A lower bound from overlapping impurity models for the dianion of [24]annulene in the Hubbard model

The neutral parent is C₂₄H₂₄, with the SMILES C1=CC=CC=CC=CC=CC=CC=CC=CC=CC=CC=CC=C1. Its 24 carbons, numbered in that order, have one π orbital each, and the 24 bonds are 1–2–…–24 and 1–24. The Hamiltonian is H = −t Σ hᵢⱼ + U Σ nᵢ↑nᵢ↓, where hᵢⱼ = Σσ (c†ᵢσ cⱼσ + h.c.) hops along a bond. Here t = 1 and U = 2, so energies are in units of t.

We bound E₀, the lowest energy of this finite lattice model with 26 π electrons, by writing H as small impurity models plus free electrons.

Bounds are rounded outwards (lower ones down, upper ones up). Gaps and their percentages come from the printed numbers.

The Hückel levels are ±2, ±1.932 (twice), ±1.732 (twice), ±1.414 (twice), ±1 (twice), ±0.518 (twice) and 0 (twice), so 26 free electrons close a shell below a gap of 0.518. The best determinant found gives −16.299 and a matrix-product state of bond dimension 320 gives E₀ ≤ −17.864. The difference, 1.565, serves as the correlation energy.

Let P be the spin-summed density matrix of free electrons at a temperature τ. For τ = 0.7, the best of seven tried for single atoms, the chemical potential is 0.23 and the occupations, each rounded from its full value, are 1.92, 1.91 (×2), 1.89 (×2), 1.83 (×2), 1.71 (×2), 1.49 (×2), 1.16 (×2), 0.80 (×2), 0.50 (×2), 0.31 (×2), 0.21 (×2), 0.16 (×2) and 0.15. In P, atom i is tied to just one other orbital, its bath fᵢ ∝ Σ Pᵢⱼcⱼ over j ≠ i. Since 2n↑n↓ = (n − 1)² + (n − 1), we take from H, for each atom, the two-orbital piece (nᵢ − 1)² − vΣσ(c†ᵢσfᵢσ + h.c.) + a(nᵢ − 1) + b(Σσ f†ᵢσfᵢσ − 1), with fᵢ normalized. What remains has no interaction, and the lowest energies of all the parts add up to a lower bound, although the fᵢ overlap. A piece's lowest energy is taken over all electron numbers. Below, fᵢ is row i of 100P, rounded and without its smallest entries, for the first of the equivalent atoms; v, a and b are tuned; and the slack is the piece's mean in the symmetry-averaged trial state less its bound.

atoms | fᵢ ∝ | v | a | b | energy ≥ | slack
1, 2, 3, 4, 5, 6, 7, 8, 9, 10, 11, 12, 13, 14, 15, 16, 17, 18, 19, 20, 21, 22, 23, 24 | 49c₂ + 49c₂₄ − 5c₄ − 5c₂₂ − 3c₃ − 3c₂₃ | 0.5 | −0.61 | −0.38 | −0.6272 | 0.087

The 24 pieces add up to at least −15.0528. H's one-body matrix less theirs has eigenvalues e = 0.3097, 0.3885 (twice), 0.5741 (twice), 0.6988 (twice), 0.7421 (twice), 0.7452 (twice), 0.7952 (twice), 0.7984 (twice), 1.0522 (twice), 1.3850 (twice), 1.6854 (twice), 1.8840 (twice) and 1.9525, and the remainder is Σ e(n − 1) over those orbitals, plus (U/2)(26 − 24) = 2. With 26 electrons Σ e(n − 1) is at least −7.365, so E₀ ≥ 2 − 7.365 − 15.0528 = −20.4178. The 24 pieces' slacks add up to 2.088, which is 82% of the 2.5538 between this and the upper bound. The pieces take so much hopping that the gap at the Fermi level shrinks from 0.518 to almost nothing in the remainder.

With P unrounded, τ sets how far the baths reach. A piece can also be a bond with its baths (orthogonalized to it and each other), any one-body terms and tuned shares of U. Each bound is found and verified in about 0.1 s for atoms and 0.4 s for bonds, and gaps are shares of the correlation energy.

τ | neighbours' share of Σ Pᵢⱼ², i ≠ j | E₀ ≥ from 24 atoms | gap | E₀ ≥ from 24 bonds | gap
0.1 | 84% | −22.376 | 288% | −20.875 | 192%
0.2 | 89% | −21.371 | 224% | −19.958 | 134%
0.3 | 93% | −20.750 | 184% | −19.429 | 100%
0.5 | 97% | −20.373 | 160% | −18.963 | 70%
0.7 | 98% | −20.323 | 157% | −18.880 | 65%
1 | 99% | −20.433 | 164% | −19.001 | 73%
2 | 99.9% | −20.656 | 178% | −19.183 | 84%

At τ = 0.7, the 24 connected triples with their baths (up to six orbitals, 8.3 s) give E₀ ≥ −18.510, a gap of 41%. Without baths, the bounds and gaps are −26.384 (544%) for atoms, −23.900 (386%) for bonds, −20.483 (167%) for triples and −19.252 (89%) for connected sets of four. At best, −18.510 ≤ E₀ ≤ −17.864. At other U, the best of those temperatures give:

U | best determinant | E₀ ≤ | τ | E₀ ≥ from atoms | gap | τ | E₀ ≥ from bonds | gap
1 | −23.341 | −23.728 | 0.3 | −24.845 | 289% | 0.3 | −24.278 | 142%
4 | −4.912 | −8.372 | 1 | −12.742 | 126% | 1 | −10.080 | 49%
8 | 8.183 | 4.873 | 2 | −1.035 | 178% | 1 | 2.127 | 83%